Free energy of a sixteen-vertex model on the square lattice

Each edge of the infinite square lattice is empty (0) or carries a bond (1). A vertex has Boltzmann weight 2 with two bonds in line; 3 with three bonds; 1 with four bonds; and is otherwise forbidden. Bound κ = lim Z^(1/N), where Z sums these weights on a rectangle of N vertices, with the outgoing edges free. The free energy per vertex is −kT ln κ.

Bounds are rounded outwards (lower ones down, upper ones up). Gaps and percentages come from the printed numbers.

Let λₙ and μₙ be the growth factors of Z per row on an open strip and on a cylinder, with rows of n vertices. Building Z column by column instead uses a matrix S that is symmetric, because the weights are mirror symmetric. Rayleigh's principle for S, with half of a strip as trial vector, gives κ^(n−m) ≥ λₙ/λₘ for even m < n, and tr Sⁿ gives κⁿ ≤ μₙ for even n (Calkin–Wilf).

Each growth factor is the top eigenvalue of a transfer matrix T, in which a row stands for the n edges that lead to the next. Rows equivalent under spatial symmetry form one class. Entry (i, j) sums the weights of all rows of class j that can follow one of class i. Rows that are forbidden, or that nothing can follow, are left out.

With no vertices a row is one free edge, so λ₀ = 2.
Strip of 1, on 0, 1: T = [2 3; 3 9], so λ₁ = (11 + √85)/2 ≈ 10.110.
Strip of 2, on 00, 01, 11: T = [4 12 9; 6 17 12; 9 24 41] has the characteristic factor x³ − 62x² + 488x + 101, so λ₂ ≈ 52.704.
Cylinder of 2, joined both ways round, on 00, 01, 11: T = [4 12 9; 6 11 3; 9 6 23] has the characteristic factor x³ − 38x² + 218x + 959, so μ₂ ≈ 29.512.
Strip of 3, on 000, 001, 010, 011, 101, 111: T = [8 24 12 36 18 27; 12 34 18 51 24 36; 12 36 4 12 27 9; 18 51 6 47 36 57; 18 48 27 72 32 48; 27 72 9 114 48 186] maps (8, 11, 5, 15, 15, 38) to (2224, 3053, 1439, 4146, 4191, 10551), so 4146/15 ≤ λ₃ ≤ 1439/5. Numerically, λ₃ ≈ 277.69.
Cylinder of 3, on 000, 001, 011, 111: T = [8 36 54 27; 12 40 39 9; 18 39 38 30; 27 27 90 90] maps (3, 2, 3, 7) to (447, 296, 456, 1035), so 1035/7 ≤ μ₃ ≤ 456/3. Numerically, μ₃ ≈ 149.16.
Strip of 4, on 0000, 0001, 0010, 0011, 0101, 0110, 0111, 1001, 1011, 1111: T = [16 48 48 72 72 36 108 36 108 81; 24 68 72 102 102 54 153 48 144 108; 24 72 44 66 66 12 36 54 99 27; 36 102 66 157 90 18 141 72 222 171; 36 102 66 90 97 18 51 72 132 36; 36 108 24 36 36 40 120 81 54 90; 54 153 36 141 51 60 260 108 207 255; 36 96 108 144 144 81 216 64 192 144; 54 144 99 222 132 27 207 96 296 228; 81 216 54 342 72 90 510 144 456 845] maps (8, 11, 5, 15, 7, 8, 20, 15, 20, 50) to (11678, 16036, 7612, 21759, 10453, 11903, 28957, 22020, 29881, 73378), so 28957/20 ≤ λ₄ ≤ 7612/5. Numerically, λ₄ ≈ 1468.0.
Cylinder of 4, on 0000, 0001, 0011, 0101, 0111, 1111: T = [16 96 144 72 216 81; 24 116 132 66 135 27; 36 132 157 36 174 90; 36 132 72 85 66 9; 54 135 174 33 263 111; 81 108 360 18 444 431] maps (18, 12, 18, 8, 23, 55) to (14031, 9318, 14298, 6221, 18142, 43295), so 9318/12 ≤ μ₄ ≤ 14298/18. Numerically, μ₄ ≈ 787.59.

Each eigenvalue lies between a Rayleigh quotient and the largest ratio (Tv)ᵢ/vᵢ of a positive vector (Collatz–Wielandt), and what follows uses those enclosures unrounded, or the exact values. The table skips some odd n, takes the best m, and gives the least gap so far in ln κ over the estimated entropy, Δ ≈ 0.736 per vertex.
n | m | κ ≥ | κ ≤ | gap/Δ | time
1 | 0 | 5.0548 | – | – | <0.01 s
2 | 0 | 5.1334 | 5.4326 | 7.7% | <0.01 s
3 | 2 | 5.2688 | – | 4.2% | <0.01 s
4 | 2 | 5.2776 | 5.2976 | 0.51% | <0.01 s
5 | 4 | 5.2918 | – | 0.15% | <0.01 s
6 | 4 | 5.2926 | 5.2943 | 0.044% | <0.01 s
8 | 6 | 5.29398 | 5.29413 | 0.0038% | <0.01 s
10 | 8 | 5.294107 | 5.294120 | 0.00033% | 0.01 s
12 | 10 | 5.2941179 | 5.2941190 | 2.8×10⁻⁵% | 0.04 s
14 | 12 | 5.294118835 | 5.294118927 | 2.4×10⁻⁶% | 0.1 s
15 | 14 | 5.294118912 | – | 3.8×10⁻⁷% | 0.1 s

In ln κ, the row n = 4 lies 0.42% of Δ below the best lower bound and 0.089% above the best upper one, whereas the naive λ₄^(1/4) = 6.190 lies 21% above the upper.

Altogether 5.294118912 ≤ κ ≤ 5.294118927, so 1.6665965652 ≤ ln κ ≤ 1.6665965681. Averaging each vertex weight independently, like Pauling, gives κ ≈ 4 × 17/16 = 4.2500, whose logarithm lies 30% of Δ below the lower bound.